A lower bound worked in full for ClBF, (3e, 3o)

The model geometry is Cs, with these bond lengths in Å: B–F 1.30; B–Cl 1.74. Angle: Cl–B–F 122°. H is the Coulomb Hamiltonian of 3 electrons in the 3 natural orbitals of a ²A′ CASSCF/cc-pVTZ solution, with 14 inner orbitals (12 a′, 2 a″) kept full.

Orbitals (Cs labels; main atomic weights; outer means beyond the valence shells):
1 (a″): F 2pπ
2 (a′): on B; B 2p 49%, B 2s 40%
3 (a″): partly outer F p

With E_pq = Σ_σ a†_pσ a_qσ, and leaving out the constant energy of the nuclei and inner orbitals, H = Σ h_pq E_pq + ½ Σ (pq|rs)(E_pq E_rs − δ_qr E_ps). The integrals below, rounded to whole millihartrees (mEh), define this finite model, whose lower bounds say nothing about the continuum. Those not related to them by permutation symmetry are zero.
h₁₁ = −1844, h₂₂ = −1028, h₃₃ = −565, h₁₃ = 247
(11|11) = 825, (22|22) = 524, (33|33) = 628, (11|22) = 313, (11|33) = 689, (22|33) = 331
(12|12) = 4, (13|13) = 188, (23|23) = 13
(11|13) = −245, (12|23) = 4, (13|22) = 4, (13|33) = −191

Enclose its lowest doublet energy E by a trial state and a certificate short enough to check.

Energy bounds are rounded outwards (lower ones down, upper ones up), and floors on eigenvalues and the certificate's constant are rounded down. Gaps come from the printed energies.

The determinant Φ with occupations |210⟩ has E₀ = 2h₁₁ + h₂₂ + (11|11) + 2(11|22) − (12|12) = −3269. These orthogonal functions have its spin:
E₃₁²Φ/2, with coupling to Φ (13|13) = 188, lies −2h₁₁ + 2h₃₃ − (11|11) + (33|33) − 2(11|22) + 2(22|33) + (12|12) − (23|23) = 2388 above it
On Φ and these, H − E₀ has the lower triangle [0; 188, 2388]. The coefficients 1, −0.08 give E ≤ −3269 − 14.7968/1.0064 ≤ −3283.70. Full CI, which is numerically exact, gives E ≤ −3283.738, so the correlation energy E₀ − E is 14.738 mEh.

On 3 electrons, H is a sum over pairs of K = (h + h′)/2 + v, where h and h′ act on the pair's two electrons and v is their repulsion. A doublet has on average 1.5 singlet and 1.5 triplet pairs. Each costs at least K's lowest eigenvalue for its spin (the D condition). The normalized pair 11 has 2×(−1844)/2 + 825 = −1019.0, and 12 has (−1844 − 1028)/2 + 313 ± 4. Here are K's blocks, as rounded lower triangles, each with a floor on its eigenvalues that was proved by exact elimination.
Singlet 11, 13, 22, 33: [−1019.0; −171.8, −327.5; 4.0, 5.7, −504.0; 188.0, −95.5, 13.0, 63.0] ≥ −1082.6
Singlet 12, 23: [−1119.0; 131.5, −452.5] ≥ −1144.1
Triplet 12, 23: [−1127.0; −123.5, −478.5] ≥ −1149.8
Triplet 13: −703.5
So E ≥ −1.5×1144.1 − 1.5×1149.8 ≥ −3440.9, a gap of 1066% of the correlation energy.

Holes give the Q condition. The full shell has the Fock elements F₁₁ = −1844 + 825 + 2×313 − 4 + 2×689 − 188 = 793, F₂₂ = −1028 + 524 + 2×313 − 4 + 2×331 − 13 = 767, F₃₃ = −565 + 628 + 2×689 − 188 + 2×331 − 13 = 1902 and F₁₃ = −185, and the energy tr(h + F) = 25. Its 3 holes have −F for h and the same repulsion, and form 1.5 singlet and 1.5 triplet pairs.
Singlet 11, 13, 22, 33: [32.0; −215.7, −470.5; 4.0, 5.7, −243.0; 188.0, −139.3, 13.0, −1274.0] ≥ −1315.2
Singlet 12, 23: [−463.0; 100.5, −990.5] ≥ −1009.0
Triplet 12, 23: [−471.0; −92.5, −1016.5] ≥ −1031.8
Triplet 13: −846.5
So E ≥ 25 − 1.5×1315.2 − 1.5×1031.8 = −3495.5, a gap of 1437%.

Subtracting squares first does better. Let γ_pq = ⟨E_pq⟩ and Γ_pq,rs = Σ_στ ⟨a†_pσ a†_qτ a_sτ a_rσ⟩ = Γ_qp,sr = Γ_rs,pq in a real state, so that ⟨H⟩ = Σ h_pq γ_pq + ½ Σ (pr|qs) Γ_pq,rs. ‖B‖² is ⟨B†B⟩ summed over any spin components, and σ_pq = a†_p σ a_q with Pauli's matrices.
s₁ = ‖E₁₃ + 0.82E₂₂ + 0.08E₃₁ − 0.82‖² = 0.6724 + 0.0064γ₁₁ − 0.6724γ₂₂ + γ₃₃ − 1.7712γ₁₃ + 1.0064Γ₁₃,₃₁ + 0.6724Γ₂₂,₂₂ + 0.16Γ₁₁,₃₃ + 1.7712Γ₁₂,₃₂
s₂ = ‖σ₁₃ − 0.08σ₃₁ − 0.01σ₂₂‖² = 0.0192γ₁₁ + 0.0003γ₂₂ + 3γ₃₃ − 2.0128Γ₁₃,₁₃ − 1.0064Γ₁₃,₃₁ − 0.0003Γ₂₂,₂₂ + 0.48Γ₁₁,₃₃ + 0.0368Γ₁₂,₂₃ + 0.0184Γ₁₂,₃₂
s₃ = ‖σ₃₃‖² = 3γ₃₃ − 3Γ₃₃,₃₃

In ⟨H⟩ − 284.3s₁ − 260.9s₂ − 78.8s₃, these coefficients change:
constant: −0.6724×284.3 ≥ −191.17
γ₁₁: −1844 − 0.0064×284.3 − 0.0192×260.9 ≈ −1850.83
γ₂₂: −1028 + 0.6724×284.3 − 0.0003×260.9 ≈ −836.91
γ₃₃: −565 − 284.3 − 3×260.9 − 3×78.8 = −1868.4
γ₁₃: 494 + 1.7712×284.3 ≈ 997.55
Γ₁₃,₁₃: 689 + 2.0128×260.9 ≈ 1214.14
Γ₁₃,₃₁: 188 − 1.0064×284.3 + 1.0064×260.9 ≈ 164.45
Γ₂₂,₂₂: 262 − 0.6724×284.3 + 0.0003×260.9 ≈ 70.91
Γ₃₃,₃₃: 314 + 3×78.8 = 550.4
Γ₁₁,₃₃: 188 − 0.16×284.3 − 0.48×260.9 = 17.28
Γ₁₂,₂₃: 8 − 0.0368×260.9 ≈ −1.6
Γ₁₂,₃₂: 8 − 1.7712×284.3 − 0.0184×260.9 ≈ −500.35
Sharing each, unrounded, among its equal moments gives new integrals, and a new K.
Singlet 11, 13, 22, 33: [−1025.83; 6.21, −481.02; 4.00, 5.66, −695.09; 17.28, 82.57, 13.00, −767.60] ≥ −1027.02
Singlet 12, 23: [−1026.87; −1.59, −1008.66] ≥ −1027.01
Triplet 12, 23: [−1034.87; −0.01, −1034.66] ≥ −1034.88
Triplet 13: at least −809.93
So E ≥ −191.17 − 1.5×1027.02 − 1.5×1034.88 = −3284.02, a gap of 1.9%, and with the short trial state −3284.02 ≤ E ≤ −3283.70.

What each square buys, with the weights optimized afresh each time:
square | E ≥ with those up to it | E ≥ with all but it
s₁ | −3306.2 | −3440.6
s₂ | −3292.1 | −3294.4
s₃ | −3284.0 | −3292.1

A semidefinite program over all squares of aa, a†a† and a†a (DQG) certifies −3283.781 (a gap of 0.29%, in 0.02 s). Adding T1 and T2′, the sums of two squares of cubic operators whose three-electron terms cancel, gives −3283.739 (exact but for rounding).